A particle in a wavy disc with the harmonics 1, 3 and 6

A hard wall follows (0.8ρ cos t, ρ sin t), with ρ = 1 + 0.3 cos t − 0.05 cos 3t − 0.05 cos 6t. Bound the lowest eigenvalue λ of the continuum −∇² inside.

Bounds, including those on the sums u and v, are rounded outwards (lower ones down, upper ones up). Percentages come from the printed bounds.

The area is 0.838π, so Faber–Krahn gives λ ≥ 6.901. In polar coordinates, these two sums solve −∇²ψ = k²ψ exactly, for k = 2.64 and 2.78:

u = J₀(2.64r) + 0.71 J₁(2.64r) cos θ − 0.26 J₂(2.64r) cos 2θ − 0.39 J₃(2.64r) cos 3θ − 0.38 J₄(2.64r) cos 4θ + 2 J₅(2.64r) cos 5θ − 17 J₆(2.64r) cos 6θ + 30 J₇(2.64r) cos 7θ
v = J₀(2.78r) + 0.86 J₁(2.78r) cos θ − 0.21 J₂(2.78r) cos 2θ − 0.63 J₃(2.78r) cos 3θ + 0.46 J₄(2.78r) cos 4θ − 1.1 J₅(2.78r) cos 5θ − 4.9 J₆(2.78r) cos 6θ + 5.4 J₇(2.78r) cos 7θ

Along the part of the wall that symmetry doesn't repeat, with each term rounded to three decimals and left out if that gives zero:

t | r, θ | u on the wall | v on the wall
0° | 0.960, 0.0° | −0.065 + 0.347 − 0.117 − 0.087 − 0.029 + 0.041 − 0.077 + 0.025 = 0.038 | −0.129 + 0.388 − 0.098 − 0.156 + 0.042 − 0.029 − 0.030 + 0.006 = −0.006
15° | 1.022, 18.5° | −0.142 + 0.298 − 0.097 − 0.056 − 0.010 − 0.002 + 0.039 − 0.025 = 0.005 | −0.202 + 0.323 − 0.081 − 0.100 + 0.014 + 0.002 + 0.015 − 0.006 = −0.035
30° | 1.119, 35.8° | −0.244 + 0.205 − 0.040 + 0.035 + 0.038 − 0.081 + 0.146 − 0.023 = 0.036 | −0.295 + 0.207 − 0.032 + 0.062 − 0.054 + 0.055 + 0.056 − 0.006 = −0.007
45° | 1.130, 51.3° | −0.254 + 0.153 + 0.028 + 0.107 + 0.045 − 0.019 − 0.116 + 0.074 = 0.018 | −0.304 + 0.153 + 0.022 + 0.189 − 0.063 + 0.013 − 0.044 + 0.018 = −0.016
60° | 1.097, 65.2° | −0.223 + 0.112 + 0.081 + 0.109 + 0.007 + 0.061 − 0.137 − 0.007 = 0.003 | −0.276 + 0.115 + 0.066 + 0.193 − 0.010 − 0.042 − 0.052 − 0.002 = −0.008
75° | 1.099, 77.9° | −0.225 + 0.056 + 0.115 + 0.067 − 0.030 + 0.065 + 0.049 − 0.062 = 0.035 | −0.279 + 0.057 + 0.093 + 0.119 + 0.043 − 0.045 + 0.018 − 0.015 = −0.009
90° | 1.050, 90.0° | −0.173 + 0.124 − 0.039 + 0.127 = 0.039 | −0.231 + 0.102 + 0.056 + 0.048 = −0.025
105° | 0.876, 102.1° | 0.048 − 0.080 + 0.099 − 0.042 − 0.014 − 0.024 + 0.014 + 0.014 = 0.015 | −0.016 − 0.092 + 0.084 − 0.076 + 0.021 + 0.017 + 0.005 + 0.004 = −0.053
120° | 0.715, 114.8° | 0.288 − 0.173 + 0.055 − 0.042 + 0.002 − 0.009 − 0.013 = 0.108 | 0.230 − 0.208 + 0.048 − 0.077 − 0.002 + 0.006 − 0.005 = −0.008
135° | 0.681, 128.7° | 0.341 − 0.258 + 0.017 − 0.035 + 0.008 + 0.002 − 0.007 − 0.003 = 0.065 | 0.285 − 0.312 + 0.015 − 0.064 − 0.012 − 0.001 − 0.003 − 0.001 = −0.093
150° | 0.675, 144.2° | 0.350 − 0.335 − 0.025 − 0.011 + 0.007 + 0.008 + 0.009 + 0.001 = 0.004 | 0.295 − 0.406 − 0.021 − 0.021 − 0.010 − 0.006 + 0.003 = −0.166
165° | 0.608, 161.5° | 0.453 − 0.384 − 0.054 + 0.016 − 0.002 + 0.002 + 0.001 = 0.032 | 0.404 − 0.471 − 0.047 + 0.030 + 0.002 + 0.001 = −0.081
180° | 0.560, 180.0° | 0.524 − 0.394 − 0.059 + 0.023 − 0.004 − 0.003 − 0.004 − 0.001 = 0.082 | 0.480 − 0.486 − 0.052 + 0.042 + 0.006 + 0.002 − 0.001 = −0.009

A fine grid with a bound on the second derivative proves u ≥ 0.0012 and v ≤ −0.0037 on the whole wall. As v(0) = 1, a nodal domain of v lies inside, so λ ≤ 2.78² = 7.7284. If u were negative somewhere inside, that nodal domain would have the level 2.64², and so by Faber–Krahn an area of at least 0.8297π. For r ≤ 0.15, |Jₘ(x)| ≤ (x/2)ᵐ/m! gives u ≥ J₀(0.396) − 0.147 > 0. The remaining area 0.8155π is too small. So u is positive, and by Barta λ ≥ 2.64² = 6.9696. Linear programs for the coefficients, which must leave a margin for the gaps in the grid, give:

highest order | lower | upper | gap/upper | time
0 | 4.47 | none found | – | 0.2 s
1 | 5.22 | 9.42 | 45% | 0.4 s
2 | 6.35 | 8.94 | 29% | 0.4 s
4 | 6.58 | 8.04 | 18% | 0.5 s
7 | 6.99 | 7.66 | 8.7% | 0.9 s
11 | 7.25 | 7.44 | 2.6% | 1.2 s
17 | 7.27 | 7.41 | 1.9% | 1.8 s

The best lower bound, 7.27, beats Faber–Krahn by 5.3%.